Is the CCSD density matrix that of any state? HOB with B–O–H at 90°, (10e, 9o)

The model geometry is linear, with these bond lengths in Å: B–O 1.28; O–H 0.95. From there the angle B–O–H is set to 90°. H is the Coulomb Hamiltonian of 10 electrons in the 9 natural orbitals of a ¹A′ CASSCF/cc-pVDZ solution, with 2 inner orbitals (2 a′) kept full. This finite model is defined by its integrals in double precision, and its lower bounds say nothing about the continuum.

Orbitals (Cs labels; main atomic weights; outer means beyond the valence shells):
1 (a′): on B; B 2s 79%, B 2p 14%
2 (a′): mainly s; O 2s 75%, B 2p 18%
3 (a′): σ(B–O); O 2p 84%, B 2p 11%
4 (a′): σ(O–H); O 2p 70%, H 1s 20%
5 (a″): π(B–O); O 2p 85%, B 2p 14%
6 (a″): partly outer O p
7 (a′): σ*(O–H); H 1s 37%, O 2p 24%, non-valence 18%
8 (a′): partly outer O p
9 (a′): partly outer O s

The determinant Φ with occupations |222220000⟩ lies at −100.0937 hartree. E is H's lowest singlet eigenvalue, in millihartree (mEh) from there, and −E will be called the correlation energy. Which positivity conditions do the CCSD moments break, and does that take the CCSD energy below E?

Energy bounds are rounded outwards (lower ones down, upper ones up), and the Hartree–Fock, MP2, CCSD and CCSD(T) energies towards E. The bounds' gaps, and the percentages that follow, come from the printed numbers.

⟨H⟩ is linear in the one- and two-electron density matrices (the moments), so its minimum under conditions that every state obeys is a lower bound, here certified in interval arithmetic. The minimizing moments are called the optimum. With annihilators a, occupations n = a†a and their total N, ⟨B†B⟩ ≥ 0 for any linear combination B of monomials aa (D), a†a† (Q) or a†a (G). For aaa (T1) or a†aa (T2), the three-electron terms cancel in ⟨B†B + BB†⟩ ≥ 0. The moments are spin-invariant, and obey the sum rules ⟨X(N − 10)⟩ = ⟨XS_z⟩ = 0 for X = 1 or a†a.

Full CI (2,744 ¹A′ functions) gives a state Ψ with the leading weights |222220000⟩ 0.960, |222111100⟩ 0.0055, |221211010⟩ 0.0055, |222202000⟩ 0.0051, |222020200⟩ 0.0046, |221120110⟩ 0.0040. Ψ proves E ≤ −129.075 and is numerically exact, so a lower bound's gap to that is its own slack. MP2, CCSD (iterated from the CISD amplitudes) and CCSD(T) are floating-point values for the same H, on the restricted Hartree–Fock solution that Φ relaxes to. Its HOMO–LUMO gap is 1.13 hartree. In mEh from Φ, it lies at −0.297, MP2 at −128.709, CCSD at −128.134 and CCSD(T) at −128.427.

The CCSD moments are symmetrized matrix elements between its left (Λ) and right states. They obey the sum rules and give its energy, but since the two states differ, squares need not be positive. Like the optima, they are uncertified. In this selection, n with no arrow counts both spins, and S is an orbital's spin.
rounded mean of | Ψ | CCSD | DQG+T1+T2 | DQG
n₁ | 1.999 | 1.999 | 1.999 | 1.997
n₂ | 1.988 | 1.989 | 1.988 | 1.985
n₃ | 1.981 | 1.981 | 1.980 | 1.979
n₄ | 1.976 | 1.976 | 1.976 | 1.974
n₅ | 1.973 | 1.974 | 1.973 | 1.970
n₆ | 0.027 | 0.026 | 0.027 | 0.031
n₇ | 0.024 | 0.024 | 0.025 | 0.028
n₈ | 0.019 | 0.019 | 0.019 | 0.021
n₉ | 0.012 | 0.012 | 0.013 | 0.016
a†₆↑a†₆↓a₅↓a₅↑ | −0.072 | −0.072 | −0.073 | −0.074
a†₇↑a†₇↓a₄↓a₄↑ | −0.069 | −0.069 | −0.070 | −0.074
a†₈↑a†₈↓a₃↓a₃↑ | −0.052 | −0.052 | −0.052 | −0.054
S₅·S₆ | −0.010 | −0.009 | −0.009 | −0.009
S₄·S₇ | −0.008 | −0.008 | −0.008 | −0.008

An eigenvalue is the least value of a condition's mean square over B with coefficients of norm 1. For the CCSD moments:
condition | eigenvalue | its operator B
D | −0.00007 | 0.83 a₆↓a₆↑ − 0.55 a₇↓a₇↑ + …
Q | −0.00007 | 0.89 a†₅↑a†₅↓ − 0.45 a†₄↑a†₄↓ + …
G | −0.00007 | 0.80 a†₅↑a₆↓ − 0.59 a†₄↑a₇↓ + …
T1 | −0.00002 | 0.85 a₆↓a₆↑a₁↑ − 0.25 a₈↓a₈↑a₁↑ − 0.24 a₇↓a₇↑a₁↑ − 0.13 a₉↓a₉↑a₁↑ − 0.12 a₉↑a₈↓a₁↑ + …
T2 | −0.00001 | 0.29 n₅↑a₆↑ − 0.29 n₆↓a₆↑ − 0.27 a†₅↓a₆↓a₅↑ + 0.24 a†₃↑a₈↑a₅↑ + 0.24 a†₃↓a₈↑a₅↓ + …

CCSD violates D, for example on orbitals 4 [σ(O–H)], 5 [π(B–O)], 6 [partly outer O p] and 7 [σ*(O–H)]. Take B₁ = a₅↑a₄↑ and B₂ = a₇↑a₆↑.
rounded mean of | Ψ | CCSD
B₁†B₁ = n₄↑n₅↑ | 0.97575 | 0.97609
B₂†B₂ = n₆↑n₇↑ | 0.00124 | 0.00092
B₁†B₂ = a†₄↑a†₅↑a₇↑a₆↑ | 0.03109 | 0.03046
In the last column the cross term's size exceeds the Cauchy–Schwarz limit √(0.97609×0.00092) = 0.02997. For B = B₁ − 29B₂, ⟨B†B⟩ = 0.97609 + 841×0.00092 − 58×0.03046 = −0.01687, against 0.21537 in Ψ.

CCSD violates Q, for example on orbitals 3 [σ(B–O)], 5 [π(B–O)] and 6, 8 [partly outer O p]. Take B₁ = a†₆↑a†₈↑ and B₂ = a†₃↑a†₅↑.
rounded mean of | Ψ | CCSD
B₁†B₁ = (1−n₆↑)(1−n₈↑) = 1 − n₆↑ − n₈↑ + n₆↑n₈↑ | 0.97804 | 0.97840
B₂†B₂ = (1−n₃↑)(1−n₅↑) = 1 − n₃↑ − n₅↑ + n₃↑n₅↑ | 0.00121 | 0.00095
B₁†B₂ = a₈↑a₆↑a†₃↑a†₅↑ = a†₃↑a†₅↑a₈↑a₆↑ | −0.03158 | −0.03102
In the last column the cross term's size exceeds the Cauchy–Schwarz limit √(0.97840×0.00095) = 0.03049. For B = B₁ + 29B₂, ⟨B†B⟩ = 0.97840 + 841×0.00095 − 58×0.03102 = −0.02181, against 0.16401 in Ψ.

CCSD violates G, for example on orbitals 4 [σ(O–H)], 5 [π(B–O)], 6 [partly outer O p] and 7 [σ*(O–H)]. Take B₁ = a†₇↑a₅↓, B₂ = a†₆↑a₄↓ and B₃ = a†₅↑a₇↓.
rounded mean of | Ψ | CCSD
B₁†B₁ = n₅↓(1−n₇↑) = n₅↓ − n₅↓n₇↑ | 0.976566 | 0.976922
B₂†B₂ = n₄↓(1−n₆↑) = n₄↓ − n₄↓n₆↑ | 0.976509 | 0.976886
B₃†B₃ = (1−n₅↑)n₇↓ = n₇↓ − n₅↑n₇↓ | 0.002189 | 0.001880
B₁†B₂ = a†₅↓a₇↑a†₆↑a₄↓ = −a†₅↓a†₆↑a₇↑a₄↓ | 0.000560 | 0.000570
B₁†B₃ = a†₅↓a₇↑a†₅↑a₇↓ = −a†₅↑a†₅↓a₇↓a₇↑ | 0.008482 | 0.008464
B₂†B₃ = a†₄↓a₆↑a†₅↑a₇↓ = a†₄↓a†₅↑a₇↓a₆↑ | 0.042998 | 0.042399
For B = B₁ + 4B₂ − 88B₃, the last column gives ⟨B†B⟩ = 0.976922 + 16×0.976886 + 7744×0.001880 + 8×0.000570 − 176×0.008464 − 704×0.042399 = −0.168182, against 1.793382 in Ψ.

The lower bounds L are:
conditions | L | gap over −E | seconds
DQ | −1011.425 | 684% | 0.5
DQG | −140.263 | 8.7% | 0.7
DQG+T1 | −133.790 | 3.7% | 1.5
DQG+T1+T2 | −129.441 | 0.28% | 15
Each comes with an identity ⟨H⟩ − L = a sum of squares, which holds for any moments that obey the sum rules. Split by condition, the certificates found give, in mEh:
certificate | moments | D | Q | G | T1 | T2 | rounding | ⟨H⟩ − L
DQ | Ψ | 396.557 | 485.792 | – | – | – | 0.001 | 882.350
DQ | CCSD | 396.125 | 487.166 | – | – | – | 0.000 | 883.291
DQG | Ψ | 0.523 | 2.395 | 8.269 | – | – | 0.001 | 11.188
DQG | CCSD | 0.481 | 2.372 | 9.276 | – | – | 0.000 | 12.129
DQG+T1 | Ψ | 0.096 | 0.286 | 1.719 | 2.613 | – | 0.001 | 4.715
DQG+T1 | CCSD | 0.067 | 0.222 | 3.009 | 2.358 | – | 0.000 | 5.656
DQG+T1+T2 | Ψ | 0.001 | 0.004 | 0.112 | 0.000 | 0.248 | 0.001 | 0.366
DQG+T1+T2 | CCSD | 0.000 | 0.001 | 0.620 | 0.000 | 0.686 | 0.000 | 1.307

CCSD is at least 0.941 mEh above E (about 0.73% of −E), although no state has its moments. CCSD(T) is at least 0.648 mEh above E (about 0.50% of −E). MP2 is at least 0.366 mEh above E (about 0.28% of −E).